Is HBeI linear or bent?

Let ρ be the departure of the H–Be–I angle of HBeI from 180°, in radians, and model the bend as motion in a whole plane with radius ρ. In cm⁻¹,

H = −12.3∇² + V, V = 5047ρ² + 287ρ⁴.

V was fitted to CCSD(T)/def2-TZVPP energies along a relaxed scan to ρ = 0.8 (rms error 1 cm⁻¹), and K = 12.3 comes from the mass-weighted length of that path's inner part; the rounded numbers define H. Its levels E(n, ℓ) have n radial nodes and angular momentum ℓ. Bound γ = 1 − 4[E(0,1) − E(0,0)]/[E(1,0) − E(0,0)], which is −1 for a harmonic linear molecule and +1 for a rigidly bent one. All claims are about this model, not about experiment.

Bounds, including derived ones, are rounded outwards (lower ones down, upper ones up). Slacks come from the printed numbers.

V is lowest at 180°, with harmonic quantum 2√(12.3·5047) = 498.3. Put t = ρ². The uncertainty relation in sector ℓ is ⟨−∇²⟩⟨t⟩ ≥ (ℓ + 1)², so a line under V(t) gives a bound. V exceeds its tangent at t = b by 287(t − b)². For ℓ = 0, b = 0.05 gives −0.718 + 2√(12.3·5075.7), so E(0,0) ≥ 499.00. For ℓ = 1, b = 0.1 gives −2.87 + 4√(12.3·5104.4), so E(0,1) ≥ 999.4. For ℓ = 2, b = 0.1 gives −2.87 + 6√(12.3·5104.4), so E(0,2) ≥ 1500.5.

From above, the radial function ρ^p exp(−kt) has ⟨tʲ⟩ = (p + 1)…(p + j)/(2k)ʲ and kinetic energy 2Kk(1 + ℓ²/p), or 2Kk at ℓ = 0. For ℓ = 0, p = 0 and k = 10.2 give kinetic energy 250.92000 and ⟨V⟩ = 247.40196 + 1.37928, so E(0,0) ≤ 499.7013. For ℓ = 1, p = 1 and k = 10.2 give kinetic energy 501.84000 and ⟨V⟩ = 494.80392 + 4.13783, so E(0,1) ≤ 1000.7818. For ℓ = 2, p = 2 and k = 10.2 give kinetic energy 752.7600 and ⟨V⟩ = 742.2059 + 8.2757, so E(0,2) ≤ 1503.242.

Barta's bound, the least local energy Hψ/ψ of a nodeless radial function, can follow the shape of V. The function exp(−10.8529t)(1 + 0.41t)^1.7 has local energy

(499.67 + 410.248t + 68.5444t² + 109.594t³ + 48.2447t⁴)/(1 + 0.41t)²,

which dips to 499.6703 at t = 0 and 499.6696 at t = 0.068. The table gives its minimum, checked by Sturm's theorem, and each bound's slack, which is its distance to the opposite bound in the last row of the final table, relative to the zero-point energy 499.7.

ℓ | Barta's function | bound | slack | slack of the tangent | slack from above
0 | exp(−10.8529t)(1 + 0.41t)^1.7 | 499.669 | 0.0061% | 0.14% | 0.00032%
1 | ρ exp(−11.5481t)(1 + 0.212t)^6.5 | 1000.737 | 0.0082% | 0.28% | 0.00074%
2 | ρ² exp(−11.9771t)(1 + 0.163t)^11 | 1503.164 | 0.012% | 0.55% | 0.0036%

E(1,0) has a node, so Barta's bound does not reach it. Write V = −13.8908 + 5173.28ρ² + 287(ρ² − 0.22)², and replace the square of R = ρ² − 0.22 by RPR ≤ R², where P projects on N states of the oscillator in front, as Bazley and Fox do. That lowers every level and leaves a finite matrix. With Ritz values from above, in N + 1 states:

N | E(0,0) | E(0,1) | E(0,2) | E(1,0) | γ | time
1 | [499.02, 499.71] | [999.4, 1000.8] | [1501.1, 1503.3] | [1500.3, 1504.7] | [−1.006, −0.987] | 10 ms
2 | [499.69968, 499.69972] | [1000.7781, 1000.7782] | [1503.2242, 1503.2243] | [1501.8, 1504.7] | [−1.0002, −0.9943] | 10 ms
3 | [499.69971, 499.69972] | [1000.7781, 1000.7782] | [1503.2242, 1503.2243] | [1504.5973, 1504.5975] | [−0.994546, −0.994544] | 10 ms

So in this model HBeI is close to the linear limit. E(1,0) − E(0,2), which is zero for an oscillator, lies in [1.3730, 1.3733]; first order in 287ρ⁴ gives 2·287·12.3/5047 = 1.40.

Gaps and ratios use the printed bounds unless stated. Intermediate decimals and uncertified values are each rounded from full precision. The verdict uses the row N = 3.